Bounds on the charge dispersion of a superconducting island with Josephson energy −20 cos φ − 2 cos 4φ

A superconducting island has H = 4(n − g)² + V in units of its charging energy e²/2C, with V = −20 cos φ − 2 cos 4φ. The phase φ has period 2π, and n = −i d/dφ counts Cooper pairs, with no cut-off. The offset charge is g. V has a local minimum of −22.0 at φ = 0; a local minimum of 18.0 at φ = π; local maxima of 18.5 at φ ≈ ±2.73. Bound the charge dispersion, Δ, which is the ground energy at g = ½ minus that at g = 0.

Bounds, including derived ones, are rounded outwards (lower ones down, upper ones up). The relative width of Δ's interval comes from the printed numbers.

Gauging g away makes ψ periodic at g = 0 and antiperiodic at g = ½. Let E₀ be the lowest periodic level, and E₊ and E₋ the lowest even and odd antiperiodic ones, so that Δ = min(E₊, E₋) − E₀. In z = cos φ, V = −16z⁴ + 16z² − 20z − 2. Each of these states has the sign of a known function G, so μₜ = ∫zᵗ Gψ dφ are moments of a positive measure (Handy and Bessis). Write (H − E)Gh = GR, with primes for d/dz. Then ∫GRψ = 0 for h = zᵗ is their recursion, and their Hankel minors are nonnegative.
For E₀, with G = 1 and μ₀ = 1:
  R = (4z² − 4)h″ + 4zh′ + (−16z⁴ + 16z² − 20z − 2 − E)h
  −16μₜ₊₄ + 16μₜ₊₂ − 20μₜ₊₁ + [2(2t² − 1) − E]μₜ − 4t(t − 1)μₜ₋₂ = 0
  μ₄ = (−2 − E − 20μ₁ + 16μ₂)/16
  μ₅ = (2μ₁ − Eμ₁ − 20μ₂ + 16μ₃)/16
  μ₆ = (−10 − E − 20μ₁ + 30μ₂ − Eμ₂ − 20μ₃)/16
  μ₂μ₄ − μ₃² = (−2μ₂ − Eμ₂ − 20μ₁μ₂ + 16μ₂² − 16μ₃²)/16 ≥ 0
For E₊, with G = cos(φ/2) and μ₀ = 1:
  R = (4z² − 4)h″ + (8z − 4)h′ + (−16z⁴ + 16z² − 20z − 1 − E)h
  −16μₜ₊₄ + 16μₜ₊₂ − 20μₜ₊₁ + [(4t² + 4t − 1) − E]μₜ − 4tμₜ₋₁ − 4t(t − 1)μₜ₋₂ = 0
  μ₄ = (−1 − E − 20μ₁ + 16μ₂)/16
  μ₅ = (−4 + 7μ₁ − Eμ₁ − 20μ₂ + 16μ₃)/16
  μ₆ = (−9 − E − 28μ₁ + 39μ₂ − Eμ₂ − 20μ₃)/16
  μ₂μ₄ − μ₃² = (−μ₂ − Eμ₂ − 20μ₁μ₂ + 16μ₂² − 16μ₃²)/16 ≥ 0
For E₋, with G = sin(φ/2) and μ₀ = 1:
  R = (4z² − 4)h″ + (8z + 4)h′ + (−16z⁴ + 16z² − 20z − 1 − E)h
  −16μₜ₊₄ + 16μₜ₊₂ − 20μₜ₊₁ + [(4t² + 4t − 1) − E]μₜ + 4tμₜ₋₁ − 4t(t − 1)μₜ₋₂ = 0
  μ₄ = (−1 − E − 20μ₁ + 16μ₂)/16
  μ₅ = (4 + 7μ₁ − Eμ₁ − 20μ₂ + 16μ₃)/16
  μ₆ = (−9 − E − 12μ₁ + 39μ₂ − Eμ₂ − 20μ₃)/16
  μ₂μ₄ − μ₃² = (−μ₂ − Eμ₂ − 20μ₁μ₂ + 16μ₂² − 16μ₃²)/16 ≥ 0

An h with R > 0 contradicts this, and so excludes E. For G = 1 and E = −13,
  h = −z⁴ − z³ − z² − 2z − 0.6
  h′ = −4z³ − 3z² − 2z − 2
  h″ = −12z² − 6z − 2
  R = 16z⁸ + 16z⁷ + 36z⁵ − 61.4z⁴ − 59z³ + 51.4z² + 6z + 1.4
R is positive for −1 < z < 1, with minimum 0.73 at z ≈ 0.871. Here h changes sign at z ≈ −0.346. Kept only where h < 0, so that hR < 0, the test function is a trial state of energy below E, so E₀ < −13.
For G = cos(φ/2) and E = −14.6,
  h = z⁴ + 0.6z² + 1.3z + 1.14
  h′ = 4z³ + 1.2z + 1.3
  h″ = 12z² + 1.2
  R = −16z⁸ + 6.4z⁶ − 40.8z⁵ + 84.96z⁴ − 7.2z³ − 33.2z² + 0.48z + 5.504
R is positive for −1 < z < 1. As h > 0 too, the local energy E + R/h exceeds E, and E₊ > −14.6 (Barta).
The table has the best bounds found as more moments are used, each with an exactly checked h. Diagonalization guides the search for E.

moments up to | E₀ | E₊ | E₋ | Δ | seconds
z⁴ | [−22.1, 18.7] | [−21.1, 19.6] | [−21.1, 19.7] | ≤ 41.7 | 0.1
z⁶ | [−17.1, −9.6] | [−16.3, −10.7] | [−7.8, −0.3] | ≤ 6.4 | 0.1
z⁸ | [−14.8, −13.3] | [−14.48, −13.5] | [−3.4, −0.9] | ≤ 1.3 | 0.1
z¹⁰ | [−14.18, −14.05] | [−14.148, −14.076] | [−2.02, −1.86] | ≤ 0.104 | 0.1
z¹² | [−14.122, −14.109] | [−14.1178, −14.1120] | [−1.932, −1.913] | ≤ 0.01 | 0.2
z¹⁶ | [−14.115509, −14.115476] | [−14.115106, −14.115091] | [−1.921579, −1.921529] | [0.000370, 0.000418] | 0.3
z²⁰ | [−14.115492445, −14.115492398] | [−14.115099105, −14.115099086] | [−1.921551635, −1.921551568] | [0.000393293, 0.000393359] | 0.4

The last interval for Δ has a width of 1.7×10⁻⁴ times its midpoint. At g = ½ the ground state is even about φ = 0 in this gauge, and the first excitation energy lies in [12.193547451, 12.193547537].

The same method gives Δ as the capacitance is scaled, with V and the unit of energy kept. The factors 2 and 3 were not tried, as diagonalization gives too small a Δ there.

factor | Δ
0.5 | [0.019538, 0.019552]
1 | [0.000393293, 0.000393359]